14 strictly correlated electrons in a power-law cloud

In continuous three-dimensional space, 14 electrons have a density ρ ∝ (1 + r²/4)⁻⁵. Pairs at distance d repel with w = 1/d. V is the least mean repulsion of any plan, a joint distribution of the 14 positions with density ρ.

Bounds on V and on integrals are rounded outwards (lower ones down, upper ones up), and percentages come from the printed numbers unless stated otherwise. The tangent's constant term is rounded down.

For a closed-form bound, project each position stereographically to a unit vector X in four dimensions, with r = 1.1 on the equator. Then 1/d = cc′/|X − X′| for c² = 2.2/(1.21 + r²). By its tangent in |X − X′|² near 1.45², 1/|X − X′| is at least 0.7064 + 0.328 X·X′. The pair sums are squares of Σc and ΣcX less self-terms, and a mean square is at least the squared mean. With ∫ρc ≥ 12.51, ∫ρc² ≤ 11.92 and |∫ρcX| ≥ 0.60, this gives V ≥ ½[0.7064(12.51² − 11.92) + 0.328(0.60² − 11.92)] ≥ 49.1.

Upper bounds. The mean number N(r) within r is 1, 2, … at r = 0.501, 0.658, 0.783, 0.895, 1.00, 1.11, 1.22, 1.34, 1.47, 1.63, 1.82, 2.07, 2.51. Cut ρ into 2800 thin shells of equal weight, deal them into 200 equally likely configurations, optimize each one's angles and rotate it at random. Placing electrons at N(r) = t, 1 + t, 2 + t, … for 0 < t < 1 gives V ≤ 52.333, the zigzag t, 2 − t, 2 + t, 4 − t, 4 + t, … gives 52.247, and annealing the deal gives 52.229 (12 s).

Lower bounds. Suppose w ≥ g = u(r) + u(r′) + Σ_{l≤L} K_l(r, r′) P_l(cos θ) at all radii and mutual angles θ, where each kernel K_l is positive semidefinite. Summed over all pairs and self-pairs, its term is a sum of squared multipole moments, which average at least those of ρ (zero for l > 0). So V ≥ 13∫ρu + ½∬ρρK₀ − ½Σ∫ρK_l(r, r). A semidefinite program finds g in 20 radial splines, and interval arithmetic checks it everywhere, lowering it slightly where needed. Gaps to the best plan are relative to its repulsion:
L | unknowns | V ≥ | gap | time | g at r = r′ = 1.2
0 | 210 | 38.422 | 26% | 5 s | 0.417
1 | 420 | 49.491 | 5.2% | 8 s | 0.588 + 0.256 cos θ
2 | 630 | 51.482 | 1.4% | 9 s | 0.640 + 0.330 cos θ + 0.107 P₂
3 | 840 | 52.140 | 0.17% | 15 s | 0.675 + 0.396 cos θ + 0.182 P₂ + 0.060 P₃
4 | 1050 | 52.168 | 0.12% | 21 s | 0.684 + 0.414 cos θ + 0.206 P₂ + 0.079 P₃ + 0.016 P₄
6 | 1470 | 52.170 | 0.11% | 37 s | 0.684 + 0.413 cos θ + 0.205 P₂ + 0.078 P₃ + 0.015 P₄
Terms of g under 0.0005 in size are left out.

So 52.170 ≤ V ≤ 52.229. What follows is uncertified. In the best plan, multipole fluctuations account for 8% of the unrounded gap (l = 1), 6% (l = 2), 7% (l = 3), 9% (l = 4) and 2% (l = 5). The rest is any other l, w − g on the plan's pairs, and discretization.

The bound's derivative approximates the Kantorovich potential v = δV/δρ; a trap −v would balance the repulsion. The last three columns are averages over the best plan, for an electron at r and for the count within r:
r | N(r) | ρ | v − v(3.6) | r² × outward force | distance to nearest neighbour | count's variance
0.28 | 0.20 | 2.1 | 7.89 | 0.16 | 0.89 | 0.2
0.42 | 0.62 | 1.8 | 7.55 | 0.49 | 0.87 | 0.2
0.66 | 2.01 | 1.4 | 6.78 | 1.57 | 0.91 | 0.6
0.83 | 3.41 | 1.0 | 6.15 | 2.64 | 0.96 | 0.7
0.99 | 4.88 | 0.76 | 5.54 | 3.77 | 1.0 | 0.9
1.1 | 5.90 | 0.61 | 5.12 | 4.55 | 1.0 | 0.4
1.3 | 7.66 | 0.39 | 4.39 | 5.90 | 1.2 | 1.0
1.5 | 9.18 | 0.24 | 3.73 | 7.08 | 1.2 | 1.2
1.7 | 10.42 | 0.15 | 3.13 | 8.08 | 1.4 | 0.3
2.1 | 12.08 | 0.055 | 2.14 | 9.56 | 1.6 | 0.8
2.8 | 13.37 | 0.010 | 0.912 | 11.01 | 2.1 | 0.4
3.6 | 13.81 | 0.0017 | 0 | 11.88 | 2.7 | 0.2

How closely the rounded series for g follow w at r = r′ = 1.2 (rounded and not yet lowered, they can slightly exceed it):
θ | w | L = 1 | L = 2 | L = 4 | L = 6
15° | 3.192 | 0.835 | 1.055 | 1.344 | 1.340
30° | 1.610 | 0.810 | 0.993 | 1.197 | 1.195
45° | 1.089 | 0.769 | 0.900 | 1.008 | 1.007
60° | 0.833 | 0.716 | 0.792 | 0.826 | 0.826
75° | 0.684 | 0.654 | 0.683 | 0.684 | 0.684
90° | 0.589 | 0.588 | 0.587 | 0.587 | 0.587
105° | 0.525 | 0.522 | 0.512 | 0.524 | 0.524
120° | 0.481 | 0.460 | 0.462 | 0.481 | 0.482
150° | 0.431 | 0.366 | 0.421 | 0.429 | 0.429
180° | 0.417 | 0.332 | 0.417 | 0.413 | 0.413

Each program's dual is a relaxed pair distribution. In any plan 14 + 2⟨Σ_{i<j} P_l(cos θ)⟩ is a mean square, but these distributions need to keep it nonnegative only for l ≤ L:
l | L = 1 | L = 2 | L = 4 | L = 6 | plan
1 | 0.1 | 0.1 | 0.2 | 0.2 | 0.2
2 | −72 | 1.7 | 0.3 | 0.2 | 0.4
3 | 32 | −63 | 5 | 5 | 4
4 | 73 | 80 | 4 | 4 | 4
5 | −8 | 1.5 | 23 | 22 | 26
6 | −27 | 52 | 32 | 39 | 29